Handy–Bessis bounds for a superconducting island with Josephson energy −5 cos φ + 3 cos 3φ

A superconducting island has H = 4n² + V in units of its charging energy e²/2C, with V = −5 cos φ + 3 cos 3φ. The phase φ has period 2π, and n = −i d/dφ counts Cooper pairs, with no cut-off. V has local minima of −5.82 at φ ≈ ±0.897; a local minimum of 2.00 at φ = π; a local maximum of −2.00 at φ = 0; local maxima of 5.82 at φ ≈ ±2.24. Bound the lowest level, E₀.

Bounds, including derived ones, are rounded outwards (lower ones down, upper ones up). Widths come from the printed numbers.

The lowest state has no node, so cₜ = ∫ψ cos tφ dφ are the moments of a positive measure. For a test function h, (H − E)h = R with
  R = −4h″ + (−5 cos φ + 3 cos 3φ − E)h.
At E = E₀, ∫Rψ dφ = 0. Taking h = cos tφ gives
  1.5cₜ₊₃ − 2.5cₜ₊₁ + [4t² − E]cₜ − 2.5cₜ₋₁ + 1.5cₜ₋₃ = 0
With c₀ = 1, in terms of E, c₁ and c₂,
  c₃ = (E + 5c₁)/3
  c₄ = (5 − 8c₁ + 2Ec₁ + 2c₂)/3
  c₅ = (5E + 31c₁ − 96c₂ + 6Ec₂)/9
  c₆ = (16 − 72E + 2E² − 400c₁ + 20Ec₁ + 25c₂)/9
  c₇ = (−1920 + 70E + 3275c₁ − 816Ec₁ + 12E²c₁ − 1248c₂ + 42Ec₂)/27

Their Toeplitz matrix must be positive. Where that fails, some h has R > 0, which the integral above forbids at E₀. At E = −3,
  h = 10 + 4 cos φ + cos 2φ − cos 3φ
  h″ = −4 cos φ − 4 cos 2φ + 9 cos 3φ
  R = 18.5 − 23 cos φ + 17.5 cos 2φ − 11.5 cos 3φ + 8.5 cos 4φ + 1.5 cos 5φ − 1.5 cos 6φ
R is positive, with minimum 0.79 at φ ≈ ±0.767. As h > 0 too, the local energy E + R/h exceeds E, and E₀ > −3 (Barta).
At E = −2.1715,
  h = 5564 + 4564 cos φ + 193 cos 2φ − 433 cos 3φ − 120 cos 4φ − 5.6 cos 5φ + 4.3 cos 6φ + cos 7φ
  h″ = −4564 cos φ − 772 cos 2φ + 3897 cos 3φ + 1920 cos 4φ + 140 cos 5φ − 154.8 cos 6φ − 49 cos 7φ
  R = 22.726 − 26.274 cos φ + 17.1995 cos 2φ − 12.3095 cos 3φ + 3.42 cos 4φ + 6.5896 cos 5φ − 9.46255 cos 6φ + 7.4215 cos 7φ − 10.9 cos 8φ + 6.45 cos 9φ + 1.5 cos 10φ
R is positive, with minimum 1.0 at φ ≈ ±0.894. Also h > 0, so E₀ > −2.1715.
At E = −0.9,
  h = −10 − 12 cos φ − 0.7 cos 2φ + cos 3φ
  h″ = 12 cos φ + 2.8 cos 2φ − 9 cos 3φ
  R = 22.5 − 8.1 cos φ − 2.33 cos 2φ + 8.65 cos 3φ − 20.5 cos 4φ − 1.05 cos 5φ + 1.5 cos 6φ
R is positive, with minimum 0.67 at φ = 0. Here h changes sign at φ ≈ ±2.60. Kept only where h < 0, so that hR < 0, the test function is a trial state of energy below E, so E₀ < −0.9.
At E = −2.168,
  h = −5262 − 4328 cos φ − 181 cos 2φ + 409 cos 3φ + 114 cos 4φ + 5.2 cos 5φ − 4 cos 6φ − cos 7φ
  h″ = 4328 cos φ + 724 cos 2φ − 3681 cos 3φ − 1824 cos 4φ − 130 cos 5φ + 144 cos 6φ + 49 cos 7φ
  R = 25.484 − 33.104 cos φ + 24.892 cos 2φ − 13.788 cos 3φ + 14.152 cos 4φ − 15.2264 cos 5φ + 18.328 cos 6φ − 17.168 cos 7φ + 10.3 cos 8φ − 6 cos 9φ − 1.5 cos 10φ
R is positive, with minimum 0.94 at φ ≈ ±0.692. Here h < 0, so the local energy E + R/h is below E, and E₀ < −2.168.
The table has the best bounds found as more moments are used, each with an exactly checked h. Diagonalization guides the search for E. The interval's width is relative to the first excitation energy, E₁ − E₀ ≈ 4.91.

moments up to | largest parity block | E₀ | width | seconds
harmonic 4 | 3 | [−4.8, 0.6] | 1.1 | 0.04
harmonic 6 | 4 | [−2.9, −0.9] | 0.41 | 0.04
harmonic 8 | 5 | [−2.26, −2.08] | 0.037 | 0.04
harmonic 10 | 6 | [−2.1708, −2.1688] | 4.1×10⁻⁴ | 0.05
harmonic 12 | 7 | [−2.16997, −2.16963] | 6.9×10⁻⁵ | 0.07
harmonic 14 | 8 | [−2.1698053, −2.1697977] | 1.5×10⁻⁶ | 0.07
harmonic 16 | 9 | [−2.16980155, −2.16980151] | 8.1×10⁻⁹ | 0.07

E₀ is concave in the coefficient of cos 3φ in V, with slope ⟨cos 3φ⟩. The same method gives E₀ ≥ −2.1596306 at 2.8 and E₀ ≥ −2.1812522 at 3.2. The chords to E₀ ≤ −2.16980151 at 3 put ⟨cos 3φ⟩ in [−0.0573, −0.0508], and diagonalization gives −0.0541.

Perturbation theory about the free island multiplies its lowest state by 1 + h₁ + h₂ + …, with
  h₁ = (15 cos φ − cos 3φ)/12
  h₂ = (150 cos 2φ − 75 cos 4φ + 2 cos 6φ)/2304
Its energy term vanishes at orders 3 and 5. Its partial sums, of the terms as rounded, compare with the best bounds on E₀ as follows.

order | energy term | sum | (sum − nearer bound)/(E₁ − E₀)
0 and 1 | 0 | 0 | 0.44
2 | −3.25 | −3.25 | −0.22
4 | 45757/18432 ≈ 2.48 | −0.77 | 0.29
6 | ≈ −3.89 | −4.66 | −0.51

Let E* be the lowest level for V = −2.5 cos φ + 3 cos 3φ. With test functions h,
  R = −4h″ + (−2.5 cos φ + 3 cos 3φ − E)h
  1.5cₜ₊₃ − 1.25cₜ₊₁ + [4t² − E]cₜ − 1.25cₜ₋₁ + 1.5cₜ₋₃ = 0
  c₃ = (2E + 5c₁)/6
  c₄ = (5 − 16c₁ + 4Ec₁ − c₂)/6
  c₅ = (10E + 19c₁ − 384c₂ + 24Ec₂)/36
At E = −0.94,
  h = 73400 + 37600 cos φ − 1000 cos 2φ − 6000 cos 3φ − 1000 cos 4φ + cos 5φ
  h″ = −37600 cos φ + 4000 cos 2φ + 54000 cos 3φ + 16000 cos 4φ − 25 cos 5φ
  R = 12996 + 494 cos φ − 38.5 cos 2φ + 1060 cos 3φ − 1041.25 cos 4φ − 149.06 cos 5φ − 9001.25 cos 6φ − 1500 cos 7φ + 1.5 cos 8φ
R is positive, with minimum 2800 at φ = 0. Also h > 0, so E* > −0.94.
At E = −0.6,
  h = −73000 − 40000 cos φ + 1000 cos 2φ + 6000 cos 3φ + 1000 cos 4φ − cos 5φ
  h″ = 40000 cos φ − 4000 cos 2φ − 54000 cos 3φ − 16000 cos 4φ + 25 cos 5φ
  R = 15200 + 250 cos φ − 901.5 cos 2φ − 1900 cos 3φ − 2898.75 cos 4φ + 149.4 cos 5φ + 9001.25 cos 6φ + 1500 cos 7φ − 1.5 cos 8φ
R is positive, with minimum 4200 at φ ≈ ±1.56. Here h < 0, so the local energy E + R/h is below E, and E* < −0.6.
Moments up to harmonic 16 put E* in [−0.78343439, −0.78343435], and E* − E₀ in [1.38636712, 1.38636720].